Two spinless fermions on a ring with two barriers

Two spinless fermions (ħ = m = 1) move in the continuum on a ring of circumference 12, with −6 ≤ x ≤ 6, in the potential v(x) = χ[−3.5, −2.5] + χ[2.75, 3.25], where χ is 1 on its interval and 0 elsewhere. They have the Gaussian repulsion w(r) = exp(−r²) along the chord r = (12/π)|sin(πΔx/12)|. E is the lowest level without flux. What does a flux Φ of half a quantum do?

Bounds, including those on one-particle levels, are rounded outwards (lower ones down, upper ones up). Tabulated gaps come from the printed numbers.

The lowest one-particle levels are:
Φ | orbital | free wavenumber | energy to first order in v | certified at least
0 | 1 | 0 | 0 + 0.12500 | 0.07226
0 | 2, 3 | ±(1/6)π | 0.13708 + 0.12500 ± 0.12077 | 0.14074, 0.31850
0 | 4, 5 | ±(1/3)π | 0.54831 + 0.12500 ± 0.10870 | 0.56258, 0.77657
½ | 1, 2 | ±(1/12)π | 0.03427 + 0.12500 ± 0.04084 | 0.08776, 0.11169
½ | 3, 4 | ±(1/4)π | 0.30843 + 0.12500 ± 0.03442 | 0.39255, 0.44894
Dropping w gives E ≥ 0.07226 + 0.14074 = 0.21300.

A preliminary trial state gives E ≤ 0.22. Bazley's inequality w ≥ P[P(w + c)⁻¹P]⁻¹P − c holds for any projection P and shift c > 0. If P keeps the orbital products with energy under the cutoff 0.22 + c, all others stay at or above 0.22, and a finite matrix gives the bound. For the orbitals (1,2) alone, ⟨w⟩ ≈ 0.1807 − 0.1761 ≈ 0.0046 would become 1/6.575 − 0.15 ≈ 0.0021 at c = 0.15. The cutoff 0.37 keeps one state and gives 0.215. The final trial state's main configurations in the first eight orbitals have these uncertified weights.
orbitals | energy | in that matrix's lowest state | in the final trial state
(1,2) | 0.07226 + 0.14074 = 0.21300 | 1.0000 | 0.9992
(2,3) | 0.14074 + 0.31850 = 0.45924 | left out | 0.0003
(2,5) | 0.14074 + 0.77657 = 0.91731 | left out | 0.0002
all others | – | under 0.0005 | 0.0003

Rayleigh–Ritz gives upper bounds, and gaps are relative to w's effect, 0.00391.
c | cutoff | states | lower | upper | gap | time
0.15 | 0.37 | 1 | 0.2151 | 0.2177 | 66% | 40 ms
0.3 | 0.52 | 3 | 0.2157 | 0.2176 | 49% | 40 ms
1 | 1.22 | 9 | 0.21656 | 0.21723 | 17% | 40 ms
3 | 3.22 | 31 | 0.21686 | 0.21701 | 3.8% | 40 ms
10 | 10.22 | 108 | 0.2169020 | 0.2169109 | 0.23% | 60 ms
So 0.2169020 ≤ E ≤ 0.2169109. Even without w, the enclosures of the orbital energies would leave a gap of 8.6×10⁻⁶. The trial state has ⟨w⟩ ≈ 0.00328 and largest natural occupations 1.000, 1.000, under 0.001, under 0.001.

The same method encloses the other state.
state | bound without w | main orbitals and weight | lower | upper | minus E
lowest level at Φ = ½ | 0.19945 | (1,2), over 99% | 0.204495 | 0.204508 | [−0.0124159, −0.0123940]
The flux lowers the ground state by between 0.0123940 and 0.0124159.

Other repulsions give:
w | ground state at Φ = 0 | at Φ = ½ | shift
0.1 exp(−r²) | [0.21346, 0.21348] | [0.20005, 0.20007] | [−0.01343, −0.01339]
0.25 exp(−r²) | [0.21411, 0.21413] | [0.20091, 0.20093] | [−0.01322, −0.01318]
0.5 exp(−r²) | [0.21512, 0.21514] | [0.20222, 0.20224] | [−0.01292, −0.01288]
1.5 exp(−r²) | [0.21843, 0.21844] | [0.20640, 0.20642] | [−0.01204, −0.01201]